A spin glass with unequal bonds on the Shastry–Sutherland lattice, repeating every 24 sites

The infinite Shastry–Sutherland lattice has sites (1,−2), (−2,−1), (2,1), (−1,2), repeated with periods (6,0) and (0,6), with metric R² = x² + y². Spins σ = ±1 have H = −Σ J σσ′, with bonds on the pairs at R² = 8 and those at 10. The couplings have periods (18,0) and (0,12). A cell's sites are a (1,−2), b (7,−2), c (13,−2), d (−2,−1), e (4,−1), f (10,−1), g (2,1), h (8,1), i (14,1), j (−1,2), k (5,2), l (11,2), m (1,4), n (7,4), o (13,4), p (−2,5), q (4,5), r (10,5), s (2,7), t (8,7), u (14,7), v (−1,8), w (5,8), x (11,8). Two letters name a bond, which may cross into the next cell. Unless listed, J = 1.

Sample 1: J = −1 on bw, ek, gm, ij, lo, pu, rt; J = −2 on ag, ou, qs; J = 2 on bh, cf, ci, cu, dj, dv, ew, fx, hl, il, io, kn, nt, tx; J = 3 on av, be, kq, lr, sv, tw, ux.
Sample 2: J = −1 on ae, as, bf, ci, dv, gj, il, io, or; J = −2 on cu, jm, sw; J = 2 on cd, cf, cx, di, ek, hl, lr, nr; J = −3 on bt, bw, mq, qs; J = 3 on ag, dj, fh, fx, mp, ms, nq, pu, qw, rt, tw, ux.
Sample 3: J = −1 on ae, be, bf, bt, bw, cu, dj, fl, hn, io, jp, tw, ux; J = 2 on ad, cx, di, ek, gj, gk, gm, hk, hl, kq; J = −3 on ag, cf, ms, qw; J = 3 on av, bh, cd, fh, jm, kn, nr, ou, pu, rx, sw, tx, uv.
Sample 4: J = −1 on dj, hl, mq; J = −2 on fh, lo, op; J = 2 on av, ci, cu, ij, nq, or, pv, qw, sv, sw, tw, uv; J = −3 on lr, nr; J = 3 on fl, hn, kq, ms, nt, tx.

Bound each sample's ground-state energy per cell, E₀, over all configurations of the infinite lattice.

Per cell, E = −S + 2W, where S is the sum of the strengths |J|, and W is that sum over the broken (positive) terms. A loop with a negative product of J is frustrated: it must break a bond. If such loops are weighted so that those through each term add to at most its strength, their total weight is at most W. Those tried here repeat no letter, and loops must close in the infinite lattice.

Sample 1 has S = 91. Its shortest candidates have 3 terms (aeg, bew, btw, dij, egk, gjm, ilo, lor, mqs, nrt, puv, qsw, rtx), and the best weights give W ≥ 9. Breaking bw, di, eg, gj, lo, mq, pu, qw, rt in every cell would pay for these, but gives bekh no break. Allowing up to 4, 5, 6 terms (21, 43, 97 candidates) gives 11, 23/2, 12.
The certificate puts weight 1 on aeg, btw, dij, ilo, nrt, qsw, adjg, bekh, gkqm, orxu, cdvpu, mpouvs. So E₀ ≥ −91 + 2·12 = −67.
Setting σ = +1 only on a, d, j, m, p, s, v, and reversing all spins with each step of (18,0), breaks ae, bw, ek, gj, ij, lo, mq, ou, pu, rt, sw, so W = 12 and E₀ = −67. The shortest loops proved 75% of W.

Sample 2 has S = 103. Its shortest candidates have 3 terms (adv, aeg, asv, bew, bfh, cdi, cux, jmp, lor), and the best weights give W ≥ 9. Breaking ae, av, be, bf, ci, cu, jp, lo in every cell would pay for these, but gives adjg no break. Allowing up to 4, 5 terms (21, 43 candidates) gives 11, 12.
The certificate puts weight 2 on cux; 1 on asv, aeg, bfh, bew, cdi, jmp, lor, adjg, gkqm, cdilf. So E₀ ≥ −103 + 2·12 = −79.
Setting σ = +1 only on a, b, g, i, m, p, s, v, and reversing all spins with each step of (18,0), breaks ad, as, be, bh, cd, cu, eg, gk, jp, or, so W = 12 and E₀ = −79. The shortest loops proved 75% of W.

Sample 3 has S = 104. Its shortest candidates have 3 terms (bfh, btw, cfx, dij, fhl, hkn, ilo, jmp, mqs, qsw), and the best weights give W ≥ 9. Breaking bf, bt, dj, fl, fx, hn, il, jp, qs in every cell would pay for these, but gives aews no break. Allowing up to 4, 5 terms (22, 52 candidates) gives 13, 14.
The certificate puts weight 1 on btw, bfh, cfx, fhl, hkn, mqs, aews, bekh, cdvu, mpvs, orxu, adijg, cfhli, diopj. So E₀ ≥ −104 + 2·14 = −76.
Setting σ = +1 only on a, c, d, i, s, w, and reversing all spins with each step of (0,12), breaks as, be, bf, bw, cu, fl, fx, hn, ij, il, jp, qs, sv, ux, so W = 14 and E₀ = −76. The shortest loops proved 64% of W.

Sample 4 has S = 91. Its shortest candidates have 3 terms (bfh, dij, ilo, mqs, nrt, opu), and the best weights give W ≥ 6. Breaking bf, di, il, mq, ou, rt in every cell would pay for these, but gives adjg no break. Allowing up to 4, 5 terms (16, 32 candidates) gives 8, 9.
The certificate puts weight 1 on dij, ilo, mqs, nrt, opu, hlrn, nrxt, bhfxt, bekhf. So E₀ ≥ −91 + 2·9 = −73.
Setting σ = +1 only on o, r breaks dj, fh, hl, io, mq, ou, rt, rx, so W = 9 and E₀ = −73. The shortest loops proved 67% of W.

All this took 0.4 s, with the cell's loops already listed.